Ground-state energy of soft matter in the plane with the flat-topped repulsion exp(−(r/1.1)⁸)

Identical classical particles lie in the plane at mean density 1, with the pair energy v(r) = exp(−(r/1.1)⁸). They may coincide. Bound e₀, the infimum of the energy per particle e over all periodic configurations, with any cell and any number of particles in it.

Bounds are rounded outwards (lower ones down, upper ones up) after allowing for numerical error, which can move even a round value. Unless stated otherwise, gaps come from the printed bounds, and shares of the gap are rounded so that they add up.

Poisson summation gives, for any smooth and rapidly falling radial h,
e = [ĥ(0) − h(0)]/2 + ½ Σ n (v − h)(r) + ½ Σ m ĥ(k),
where n is the mean number of partners at distance r, m ≥ 0 is the Bragg intensity at |k| > 0 (1 for each reciprocal vector of a lattice), and transforms use exp(−2πik·x). The first term is Cohn and Kumar's bound if h ≤ v and ĥ ≥ 0. Numerically v̂(0) = 3.446, and v̂ dips to −0.36 at k = 0.76, so h = v isn't allowed. The triangular crystal has its first Bragg shell at 1.075, and putting that at the dip would take (1.075/0.76)² = 2.0 particles per site.

The best trial crystal from a wider scan, and four of its rivals, with each pair on a site costing v(0) = 1. Both v and e use the unrounded r, and e covers all shells, with the tail bounded.
crystal | per site | first three r (n) on other sites | v(r) | e, at most
triangular | 2 | 1.52 (12), 2.632 (12), 3.039 (12) | 1.73×10⁻⁶, <10⁻¹², <10⁻¹² | 0.5001
square | 2 | 1.414 (8), 2 (8), 2.828 (8) | 0.000573, <10⁻¹², <10⁻¹² | 0.503
kagome | 2 | 1.316 (8), 2.28 (8), 2.632 (12) | 0.0150, <10⁻¹², <10⁻¹² | 0.561
triangular | 3 | 1.861 (18), 3.224 (18), 3.722 (18) | <10⁻¹², <10⁻¹², <10⁻¹² | 1.001
square | 3 | 1.732 (12), 2.449 (12), 3.464 (12) | <10⁻¹², <10⁻¹², <10⁻¹² | 1.001
Thick alternating slabs of two crystals do better: triangular with 2 per site (volume 0.8 per particle, e ≤ 0.5262) and triangular with 1 per site (volume 1.46 per particle, e ≤ 0.0693). The lever rule gives them 23/33 and 10/33 of the particles, so e₀ ≤ 0.3878.

A certificate of degree 3. With x = 0.6πr² and y = πk²/0.6, the transform takes x, x², x³ times e⁻ˣ to 1 − y, 2 − 4y + y², 6 − 18y + 9y² − y³ times 0.6^(−1) e⁻ʸ. So
h = (0.998 + 0.104x + 0.121x² − 0.0648x³) e⁻ˣ has
ĥ = 0.6^(−1) (0.9552 + 0.5784y − 0.4622y² + 0.0648y³) e⁻ʸ.
Interval arithmetic proves h ≤ v and ĥ ≥ 0. It's nearly tight at r = 0 (v = 1.000, h = 0.9980), r = 1.33 (v = 0.01038, h = 0.01026) and k = 0.88 (ĥ = 0.00061). With ĥ(0) = 1.5920 it gives e₀ ≥ 0.297.

Higher degrees, verified in the same way, with the best of five widths. Gaps are relative to the upper bound. The shells (uncertified) are the first with a weight over 0.001 in the relaxed optimum, the cheapest n, m ≥ 0 that obey Poisson's formula to that degree. No configuration need have them.
degree | x/πr² | r (n) | k (m) | lower bound | gap | seconds (for that width)
3 | 0.6 | 0 (0.51), 1.333 (9.52) | 0.884 (6.34) | 0.3000 | 23% | 0.04
7 | 0.6 | 0 (0.54), 1.333 (9.27), 2.385 (14.6) | 0.868 (6.03), 1.555 (9.73) | 0.3122 | 19% | 0.05
15 | 0.6 | 0 (0.54), 1.333 (9.24), 2.313 (9.42) | 0.866 (6), 1.501 (6.13) | 0.3134 | 19% | 0.05
27 | 1 | 0 (0.54), 1.333 (9.24), 2.31 (9.24) | 0.866 (6), 1.5 (6) | 0.3135 | 19% | 0.1
Degree 41 gave no better verified bound. So 0.3135 ≤ e₀ ≤ 0.3878.

The gap, from unrounded values, shell by shell in the best trial state (within a slab, m is multiplied by its density):
crystal, per site | shell | n or m | share of gap
triangular, 2 | r = 0 | 1 | under 0.1%
triangular, 2 | r = 1.359 | 12 | 7.2%
triangular, 2 | k = 0.85 | 7.5 | 1.3%
triangular, 2 | k = 1.471 | 7.5 | 0.1%
triangular, 1 | r = 1.298 | 6 | 4.3%
triangular, 1 | r = 2.249 | 6 | 0.1%
triangular, 1 | k = 0.889 | 4.11 | 0.5%
triangular, 1 | k = 1.54 | 4.11 | under 0.1%
The density difference between the slabs, which is intensity near k = 0, supplies 86.4%. Farther shells supply 0.1%.

The last h also proves e₀ ≥ 0.8135ρ − 0.5 at every density ρ. If no two particles are closer than r₀, h ≤ v is only needed beyond it, and degree 41 gives e ≥ 0.3354 for r₀ = 0.2, e ≥ 0.3714 for r₀ = 0.3 and e ≥ 0.4855 for r₀ = 0.5. So no configuration that keeps all particles 0.5 apart can reach e₀.

The relaxed optimum ignores that particles are indivisible. Its shells, unrounded, give the count X in a random disc of area 1.5 the variance 0.169, but an integer with that mean has at least 0.25. Averaging (X − 1)(X − 2) ≥ 0 gives Yamada's condition Σ n γ(r) ≥ 1, where γ is the overlap of two such windows, which ends at r = 1.382. So h + λγ ≤ v adds 0.5λ to the bound. With λ ≈ 0.62 and a new h of degree 27, 0.3382 ≤ e₀ ≤ 0.3878, which closes 33% of the gap. The first shells move to r (n) = 0 (0.63), 1.338 (5.57), 1.427 (4.31), 2.403 (10.9).